Temple and Schur bounds for Cu₄ as a centred triangle

All 4 sites are Cu²⁺ (s = 1/2). H = Σ J Sᵢ·Sⱼ over 6 bonds (model values, cm⁻¹):
J = 110 on 1–3
J = 100 on 1–2, 1–4
J = −12 on 2–4
J = −10 on 2–3
J = −9 on 3–4
Bound E(S), the lowest energy of total spin S, and find the ground state's spin.

Bounds are rounded outwards (lower ones down, upper ones up), and the squared elements w and the terms of Schur's sum are rounded up. Errors and differences come from the printed numbers.

With S(…) summing spins, H is H₀ = −12 S₂·S₄ − 10 S(2,4)·S₃ + 100 S₁·S(2,3,4) plus V = 10 S₁·S₃ + S₃·S₄. If S(2,4) and S(2,3,4) have spins a and b, H₀ has Kambe's levels ε = −a(a+1) − 55 b(b+1) + 50 S(S+1) − 24.75. Piece by piece,
  S₃·S(1,4) ≥ −(1/2)×(1 + 1) = −1
  9 S₁·S₃ ≥ −9×(1/2)×(1/2 + 1) = −6.75
Pairs in several pieces get their full J: 9 + 1 = 10 on 1–3. So V ≥ −1 − 6.75 = −7.75.

By Weyl, a sector's nth level is at least its nth ε − 7.75; ρ is this bound for n = 2. Its first Kambe state has ⟨H⟩ = η ≥ E, where each bond of V adds J × projection factors × the dot product of the groups it joins. V's squared elements w to other states follow from 6j symbols, and only nonzero ones are listed. Temple gives E ≥ η − Σw/(ρ − η) if η < ρ. The Schur complement gives E ≥ L if L < ρ and Σ w/(ε − 7.75 − L) ≤ η − L.

S = 1, 3 multiplets: (a, b) = (1, 3/2) at ε = −133, (1, 1/2) at 32, (0, 1/2) at 34.
  η = −133 + 10×(1/3)×(−5/4) + 1×(1/2)×(1/2) = −1643/12, between −136.91667 and −136.91666, and ρ = 24.25.
  To (1, 1/2) at 32: w = 10²×2/9 < 22.223
  Temple: E ≥ −136.91667 − 22.223/161.16666 ≥ −137.0546.
  Schur: L = −137.0545 works, as 22.223/161.3045 ≤ 0.13778 ≤ 0.13783.

S = 0, 2 multiplets: (a, b) = (1, 1/2) at ε = −68, (0, 1/2) at −66.
  η = −68 + 10×(−1/3)×(−3/4) + 1×(1/2)×(−1) = −66, and ρ = −73.75.
  To (0, 1/2) at −66: w = 3/16 = 0.1875
  Temple fails, as η ≥ ρ.
  Schur: L = −73.775 works, as 0.1875/0.025 ≤ 7.5 ≤ 7.775.

Diagonalization certifies −137.049167 ≤ E(1) ≤ −137.049166. Errors from that upper end, relative to η − E ≈ −136.91666 + 137.049166 = 0.132506, with Schur and Ritz keeping the lowest Kambe states exactly:
  Weyl: ≥ −140.75 (2793%)
  Temple: ≥ −137.0546 (4.1%)
  1 state: ≥ −137.0545 (4.0%), ≤ −136.91666 (100%)
  2 states: ≥ −137.049167 (<0.01%), ≤ −137.049165 (<0.01%)
Second-order perturbation theory, −136.91666 − 22.223/165 ≈ −137.0513, is too low by 1.6% of η − E.

For other spins Weyl gives E(2) ≥ 59.25 from (1, 3/2). So S = 1 is lowest, by between −73.775 + 137.049166 = 63.274166 and −66 + 137.049167 = 71.049167 cm⁻¹.